Casimir inequalities for the spin-½ Heisenberg zigzag ladder with unequal legs

Each cell n ∈ ℤ has spins aₙ and bₙ of length ½ (ħ = 1), and

H = Σₙ [4 (aₙ·bₙ + bₙ·aₙ₊₁) + 2 aₙ·aₙ₊₁ + bₙ·bₙ₊₁].

Bound the ground-state energy per cell, e, in exact rationals by adding angular momenta.

Bounds and percentage ranges are rounded outwards (lower ends down, upper ends up). The gap and percentages come from the printed bounds.

Averaged over n, let x = ⟨aₙ·bₙ + bₙ·aₙ₊₁⟩/2, y = ⟨aₙ·aₙ₊₁⟩ and z = ⟨bₙ·bₙ₊₁⟩, so that e = 8x + 2y + z. A block here is two groups of spins, with one coupling inside each and one between them. The pairs in a group of total length A add up to [A(A + 1) − Σs(s + 1)]/2, and groups of lengths A ≥ B have a scalar product in [−B(A + 1), AB]. A block's lowest level, averaged over its images under the lattice's symmetries, is a linear inequality on the means, and a linear program combines these.

Single bonds give x ≥ −3/4, y ≥ −3/4 and z ≥ −3/4, so e ≥ −6 − 3/2 − 3/4 = −33/4 = −8.25.

Blocks of three spins:
- b₁·(a₁ + a₂) ≥ −½×(1 + 1), so x ≥ −1/2 (the last optimum had −3/4).
- (a₁ + b₁ + a₂)² ≥ 3/4 (spin ½ or more) puts its three pairs' sum at or above (3/4 − 3×3/4)/2, so 2x + y ≥ −3/4 (was −9/4).
- (b₁ + a₂ + b₂)² ≥ 3/4 (spin ½ or more) puts its three pairs' sum at or above (3/4 − 3×3/4)/2, so 2x + z ≥ −3/4 (was −9/4).
Then e = 2x + 2(2x + y) + (2x + z) ≥ −1 − 3/2 − 3/4 = −13/4 = −3.25. An optimal point is x = −1/2, y = 1/4, z = 1/4. Such blocks of four, five or six gain nothing in x, y and z alone.

All two-group blocks of up to six among seven consecutive spins (ordered a₁, b₁, a₂, …), with 9 unknowns, stay at −13/4.

From above, take products of blocks in which two groups at full length are coupled to their least total spin. The projection theorem gives the moments, and a bond between blocks has their product. Periods of 1, 2, 3 and 4 cells were searched.
- Single spins, repeated every cell: point a₁ up and b₁ down. Then x = −1/4, y = 1/4 and z = 1/4, so e ≤ −5/4 = −1.25.
- Pairs, repeated every cell: couple a₁ with b₁ to a singlet, so that ⟨a₁·b₁⟩ = −3/4. Then x = (−3/4 + 0)/2 = −3/8, y = 0 and z = 0, so e ≤ −3.
- Up to four spins: nothing lower was found.

Numerically, weighted clusters of 13 spins certify e ≥ −3.084 (1 s for the best cluster tried), and a matrix-product state of bond dimension 32 certifies e ≤ −3.064 (0.6 s). The gap between the rational bounds −13/4 and −3 is 0.250, about 8.2% of |e| ≈ 3.064. By the numerical bounds, the rational lower bound's own error is 66 to 75% of that gap.

The matrix-product state has x = −0.427, y = 0.117 and z = 0.117 (uncertified). Its excess over −13/4 is the sum of each inequality's slack times its multiplier:

inequality | slack | multiplier | product
x ≥ −1/2 | 0.073 | 2 | 0.146
2x + y ≥ −3/4 | 0.013 | 2 | 0.026
2x + z ≥ −3/4 | 0.013 | 1 | 0.013

These products, from the rounded means, add up to 0.185.

With coupling J on the z bonds, e = 8x + 2y + Jz. Other blocks then matter too:
- b₂·(b₁ + b₃) ≥ −½×(1 + 1), so z ≥ −1/2.

J | optimal x, y, z | e ≥
0 to 2 | −1/2, 1/4, 1/4 | −7/2 + (1/4)J
2 to 16 | −1/8, −1/2, −1/2 | −2 − (1/2)J